Adding strictly correlated electrons to 6 sites of a triangular lattice

A finite lattice model has any number of electrons, at most one per site. Along two unit vectors at 60°, the sites are A (1,0), B (0,1), C (1,1), D (7,0), E (6,1), F (5,2):

   A           D
  B C         E
             F

The softened Coulomb pair energy 240/(r + 1) is rounded to w = 120, 80, 43, 40, 38, 37, 34, 32 at squared distances r² = 1, 4, 21, 25, 28, 31, 36, 43. For 0 ≤ x ≤ 0.85 the mean occupations are ρ = A 0.5, B 0.35, C 0.7, D x, E 0.15 + x, F 0.6. A plan is a mixture of configurations (lists of occupied sites) with these means, and V(x) is the least mean repulsion of any plan.

The pair energies are
    B   C  D   E   F
A 120 120 34  37  38
B     120 32  34  37
C         37  40  43
D            120  80
E                120

Lower bounds. For a potential u on the sites, let c be the least of repulsion minus summed u over the 64 configurations. Averaging over a plan gives V(x) ≥ c + Σ u_i ρ_i(x), a line of slope u_D + u_E. Each u below is optimal at the stated x, and a configuration that attains c is in brackets.
1. At x = 0, u = (158, 157, 163, 70, 75, 81) has c = 195 − 396 = −201 (ABF) and Σuρ = 307.9 + 145x, so V ≥ 106.9 + 145x.
2. At x = 0.85, u = (195, 190, 207, 237, 283, 247) has c = 388 − 922 = −534 (ACDE) and Σuρ = 499.55 + 520x, so V ≥ −34.45 + 520x.
3. Lines 1 and 2 cross at x ≈ 0.38, where u = (192, 189, 200, 151, 193, 197) has c = 341 − 729 = −388 (ABDF) and Σuρ = 449.3 + 344x, so V ≥ 61.3 + 344x.
4. Lines 1 and 3 cross at x ≈ 0.23, where u = (158, 155, 163, 114, 120, 124) has c = 191 − 435 = −244 (ACD) and Σuρ = 339.75 + 234x, so V ≥ 95.75 + 234x.
5. Lines 2 and 3 cross at x ≈ 0.54, where u = (192, 188, 200, 190, 233, 198) has c = 352 − 780 = −428 (ACDF) and Σuρ = 455.55 + 423x, so V ≥ 27.55 + 423x.
6. Lines 1 and 4 cross at x ≈ 0.13, where u = (158, 156, 163, 113, 118, 123) has c = 191 − 434 = −243 (ACD) and Σuρ = 339.2 + 231x, so V ≥ 96.2 + 231x.
7. Lines 3 and 4 cross at x ≈ 0.31, where u = (158, 155, 166, 117, 159, 163) has c = 197 − 483 = −286 (ACE) and Σuρ = 371.1 + 276x, so V ≥ 85.1 + 276x.
8. Lines 3 and 5 cross at x ≈ 0.43, where u = (192, 189, 200, 189, 231, 197) has c = 341 − 767 = −426 (ABDF) and Σuρ = 455 + 420x, so V ≥ 29 + 420x.
9. Lines 2 and 5 cross at x ≈ 0.64, where u = (192, 187, 200, 233, 276, 240) has c = 388 − 901 = −513 (ACDE) and Σuρ = 486.85 + 509x, so V ≥ −26.15 + 509x.
10. Lines 1 and 6 cross at x ≈ 0.12, where u = (158, 156, 163, 71, 76, 81) has c = 191 − 392 = −201 (ACD) and Σuρ = 307.7 + 147x, so V ≥ 106.7 + 147x.
11. Lines 4 and 7 cross at x ≈ 0.25, where u = (158, 155, 163, 114, 156, 160) has c = 197 − 477 = −280 (ACE) and Σuρ = 366.75 + 270x, so V ≥ 86.75 + 270x.
12. Lines 5 and 9 cross at x ≈ 0.62, where u = (192, 187, 200, 191, 234, 198) has c = 388 − 817 = −429 (ACDE) and Σuρ = 455.35 + 425x, so V ≥ 26.35 + 425x.
13. Lines 2 and 9 cross at x ≈ 0.75, where u = (195, 190, 203, 233, 279, 243) has c = 388 − 910 = −522 (ACDE) and Σuρ = 493.75 + 512x, so V ≥ −28.25 + 512x.

Upper bounds. At both ends, and wherever the highest line changes, a plan attains it:
x = 0: 0.25 AC + 0.25 AF + 0.15 BCE + 0.15 BCF + 0.15 CF + 0.05 BF costs 0.25·120 + 0.25·38 + 0.15·194 + 0.15·200 + 0.15·43 + 0.05·37 = 106.9.
Lines 1 and 10, x = 0.2/2 = 0.1: 0.3 AF + 0.25 BCE + 0.15 ACF + 0.15 CF + 0.1 BCD + 0.05 AC costs 0.3·38 + 0.25·194 + 0.15·201 + 0.15·43 + 0.1·189 + 0.05·120 = 121.4.
Lines 10 and 6, x = 10.5/84 = 0.125: 0.3 AF + 0.275 BCE + 0.15 ACF + 0.15 CF + 0.075 BCD + 0.05 ACD costs 0.3·38 + 0.275·194 + 0.15·201 + 0.15·43 + 0.075·189 + 0.05·191 = 125.075.
Lines 6 and 4, x = 0.45/3 = 0.15: 0.3 BCE + 0.25 AF + 0.15 ACF + 0.15 CF + 0.1 ACD + 0.05 BDF costs 0.3·194 + 0.25·38 + 0.15·201 + 0.15·43 + 0.1·191 + 0.05·149 = 130.85.
Lines 4 and 11, x = 9/36 = 0.25: 0.35 BCE + 0.25 ADF + 0.15 ACF + 0.15 CF + 0.05 ACE + 0.05 AF costs 0.35·194 + 0.25·152 + 0.15·201 + 0.15·43 + 0.05·197 + 0.05·38 = 154.25.
Lines 11 and 7, x = 1.65/6 = 0.275: 0.325 BCE + 0.275 ADF + 0.15 ACF + 0.15 CF + 0.075 ACE + 0.025 BEF costs 0.325·194 + 0.275·152 + 0.15·201 + 0.15·43 + 0.075·197 + 0.025·191 = 161.
Lines 7 and 3, x = 23.8/68 = 0.35: 0.25 BCE + 0.2 ADF + 0.15 ACE + 0.15 ACF + 0.15 CDF + 0.1 BEF costs 0.25·194 + 0.2·152 + 0.15·197 + 0.15·201 + 0.15·160 + 0.1·191 = 181.7.
Lines 3 and 8, x = 32.3/76 = 0.425: 0.375 ACE + 0.175 BEF + 0.15 BCDF + 0.15 CDF + 0.125 ADF + 0.025 BCE costs 0.375·197 + 0.175·191 + 0.15·349 + 0.15·160 + 0.125·152 + 0.025·194 = 207.5.
Lines 8 and 5, x = 1.45/3 = 29/60: 17/60 ACE + 7/30 BEF + 0.15 ACDF + 0.15 CDF + 7/60 BCDE + 1/15 ADF costs (17/60)·197 + (7/30)·191 + 0.15·352 + 0.15·160 + (7/60)·383 + (1/15)·152 = 232.
Lines 5 and 12, x = 1.2/2 = 0.6: 0.35 BCDE + 0.2 AEF + 0.15 ACDF + 0.15 CEF + 0.1 ADF + 0.05 ACE costs 0.35·383 + 0.2·195 + 0.15·352 + 0.15·203 + 0.1·152 + 0.05·197 = 281.35.
Lines 12 and 9, x = 52.5/84 = 0.625: 0.35 BCDE + 0.225 AEF + 0.15 ACDF + 0.15 CEF + 0.075 ADF + 0.05 ACDE costs 0.35·383 + 0.225·195 + 0.15·352 + 0.15·203 + 0.075·152 + 0.05·388 = 291.975.
Lines 9 and 13, x = 2.1/3 = 0.7: 0.2 ACDE + 0.2 BCDE + 0.15 ACDF + 0.15 AEF + 0.15 BDEF + 0.15 CEF costs 0.2·388 + 0.2·383 + 0.15·352 + 0.15·195 + 0.15·423 + 0.15·203 = 330.15.
Lines 13 and 2, x = 6.2/8 = 0.775: 0.35 ACDE + 0.3 BDEF + 0.15 CEF + 0.075 ACDF + 0.075 ACEF + 0.05 BCDE costs 0.35·388 + 0.3·423 + 0.15·203 + 0.075·352 + 0.075·398 + 0.05·383 = 368.55.
x = 0.85: 0.35 ACDE + 0.3 BDEF + 0.15 ACEF + 0.15 CDEF + 0.05 BCDE costs 0.35·388 + 0.3·423 + 0.15·398 + 0.15·440 + 0.05·383 = 407.55.
Mixing neighbouring plans attains it in between, so V is exact throughout. Its greatest sag below its end-to-end chord is 49.73, and relative to that the largest gap was 59% with 2 lines, 19% with 3 or 4, 5.0% with 5 or 6, 2.6% with 7 or 8 and 0.33% with 9 to 12.

At a kink two potentials are optimal, so their difference stops a combination of counts n from fluctuating:
x | slope | in every optimal plan
0.1 | 145 → 147 | n(DE) − n(B) = 0
0.125 | 147 → 231 | n(DEF) = 1
0.15 | 231 → 234 | 2n(E) + n(DF) − n(B) = 1
0.25 | 234 → 270 | n(EF) = 1
0.275 | 270 → 276 | n(CDEF) = 2
0.35 | 276 → 344 | n(ABCDEF) = 3
0.425 | 344 → 420 | n(DE) = 1
29/60 | 420 → 423 | 2n(E) + n(DF) − n(B) = 2
0.6 | 423 → 425 | n(DE) − n(B) = 1
0.625 | 425 → 509 | n(DEF) = 2
0.7 | 509 → 512 | n(ABCEF) = 3
0.775 | 512 → 520 | n(CDEF) = 3
For any bias b between 147 and 231, V(x) − bx is least at x = 0.125. Of the slope's overall rise of 375, the kink where the total number is sharp carries 68 at x = 0.35 (three electrons).